Ground-state bootstrap of two planar rotors with ferromagnetic coupling

The angles φⱼ have period 2π, and nⱼ = −i ∂/∂φⱼ has no cut-off. H = n₁² + n₂² + V, with
  V = −4 cos 2φ₁ − cos(φ₁ − φ₂) − cos 2φ₂.
Bound the ground energy E₀ on both sides.

Bounds are rounded outwards (lower ones down, upper ones up). Gaps and growth factors come from the printed numbers.

The ground state is invariant under (φ₁, φ₂) → (−φ₁, −φ₂) and (φ₁, φ₂) → (φ₁ + π, φ₂ + π). For an angle θ, write i[H, θ] = 2κm with [θ, m] = i, and V′ = i[m, V]. The stationarity of m sin tθ is the recursion 2κt⟨m cos tθ m⟩ = ⟨V′ sin tθ⟩ − ½κt³⟨cos tθ⟩. For instance, at t = 1:
  θ = 2φ₁: κ = 4, m = 0.5n₁, V′ = 4 sin 2φ₁ + 0.5 sin(φ₁ − φ₂)
    ⟨m cos θ m⟩ = (8 − 8⟨cos 2φ₁⟩ + ⟨cos(φ₁ + φ₂)⟩ − 8⟨cos 4φ₁⟩ − ⟨cos(3φ₁ − φ₂)⟩)/32
  θ = φ₁ − φ₂: κ = 2, m = 0.5n₁ − 0.5n₂, V′ = 4 sin 2φ₁ + sin(φ₁ − φ₂) − sin 2φ₂
    ⟨m cos θ m⟩ = 0.125 + 0.625⟨cos(φ₁ + φ₂)⟩ − 0.25⟨cos(φ₁ − φ₂)⟩ − 0.5⟨cos(3φ₁ − φ₂)⟩ − 0.125⟨cos(2φ₁ − 2φ₂)⟩ − 0.125⟨cos(φ₁ − 3φ₂)⟩
  θ = 2φ₂: κ = 4, m = 0.5n₂, V′ = −0.5 sin(φ₁ − φ₂) + sin 2φ₂
    ⟨m cos θ m⟩ = (2 + ⟨cos(φ₁ + φ₂)⟩ − 8⟨cos 2φ₂⟩ − ⟨cos(φ₁ − 3φ₂)⟩ − 2⟨cos 4φ₂⟩)/32

For a real periodic F, H is the local energy ε = (H exp F)/exp F plus a positive form in the operators ∂ⱼ − ∂ⱼF. Take
  F = 0.58 cos 2φ₁ + 0.13 cos(φ₁ − φ₂) + 0.24 cos 2φ₂
  ∂₁F = −1.16 sin 2φ₁ − 0.13 sin(φ₁ − φ₂)
  ∂₂F = 0.13 sin(φ₁ − φ₂) − 0.48 sin 2φ₂
  ε = −0.8049 − 1.68 cos 2φ₁ − 0.2132 cos(φ₁ + φ₂) − 0.74 cos(φ₁ − φ₂) − 0.04 cos 2φ₂ + 0.6728 cos 4φ₁ + 0.1508 cos(3φ₁ − φ₂) + 0.0169 cos(2φ₁ − 2φ₂) + 0.0624 cos(φ₁ − 3φ₂) + 0.1152 cos 4φ₂
A sum of squares proves ε ≥ −2.81, so E₀ ≥ −2.81. With more harmonics,
  F = 0.61 cos 2φ₁ + 0.23 cos(φ₁ + φ₂) + 0.4 cos(φ₁ − φ₂) + 0.15 cos 2φ₂ − 0.02 cos 4φ₁ − 0.02 cos(3φ₁ − φ₂)
  ε = −1.0073 − 1.4304 cos 2φ₁ − 0.1528 cos(φ₁ + φ₂) − 0.4764 cos(φ₁ − φ₂) − 0.4 cos 2φ₂ + 0.415 cos 4φ₁ + 0.3186 cos(3φ₁ + φ₂) + 0.3064 cos(3φ₁ − φ₂) + 0.0529 cos(2φ₁ + 2φ₂) + 0.1692 cos(2φ₁ − 2φ₂) + 0.069 cos(φ₁ + 3φ₂) + 0.12 cos(φ₁ − 3φ₂) + 0.045 cos 4φ₂ − 0.0976 cos 6φ₁ − 0.0184 cos(5φ₁ + φ₂) − 0.1052 cos(5φ₁ − φ₂) − 0.032 cos(4φ₁ − 2φ₂) − 0.006 cos(3φ₁ − 3φ₂) + 0.0032 cos 8φ₁ + 0.0048 cos(7φ₁ − φ₂) + 0.002 cos(6φ₁ − 2φ₂)
Now ε ≥ −2.44, so E₀ ≥ −2.44.

At level L, an operator O combines products of up to L of V's exponentials, and of up to L − 1 with one nⱼ. Every state has ⟨O†O⟩ ≥ 0, and the ground state is stationary and has ⟨O†[H, O]⟩ ≥ 0 too. The least and greatest ⟨H⟩ that they allow bound E₀, by exactly checked semidefinite duals. The gap is from the lower bound to the best trial energy, relative to the energy gained from V, −E₀ ≈ 2.08.

L | operators | lower, from ⟨O†O⟩ alone | lower | upper | gap | seconds
1 | 9 | −2.60 | −2.43 | none | 0.17 | 0.04
2 | 35 | −2.130 | −2.094 | −0.18 | 0.0049 | 0.3
3 | 85 | −2.0889 | −2.083773 | −1.05 | 7.7×10⁻⁶ | 4

Trial states give E₀ ≤ −2.052 (a product state) and E₀ ≤ −2.083757 (all |nⱼ| ≤ 15). With constraints left out at level 2:

restriction | lower | distance from the best trial energy grows by
no exponential multiplies an nⱼ | −2.176 | ×9.0
⟨O†[H, O]⟩ ≥ 0 only at level 1, stationarity kept | −2.122 | ×3.7
no product of two exponentials | −2.159 | ×7.3
no new operator uses 2φ₁ | −2.21 | ×12
no new operator uses 2φ₂ | −2.117 | ×3.2

The constraints bound other means too. The last two columns are uncertified.

mean of | certified at level 2, with ⟨H⟩ ≤ the trial energy | an optimum of ⟨O†O⟩ ≥ 0 at level 1 | product state
cos(φ₁ − φ₂) | [0.622, 0.702] | 0.56 | 0.67
cos 2φ₁ | [0.629, 0.659] | 0.66 | 0.65
cos 2φ₂ | [0.355, 0.395] | 0.50 | 0.39
n₁² | [1.04, 1.17] | 0.79 | 1.15
n₁n₂ | [−0.068, −0.036] | 0.0029 | 0 within 10⁻⁴
n₂² | [0.385, 0.481] | 0.34 | 0.46

Second-order perturbation theory gives −2.375, which is provably too low. The harmonic approximation min V + ½Σω, with min V ≈ −6 and ω ≈ 3.14, 5.85, gives −1.505, which is provably too high.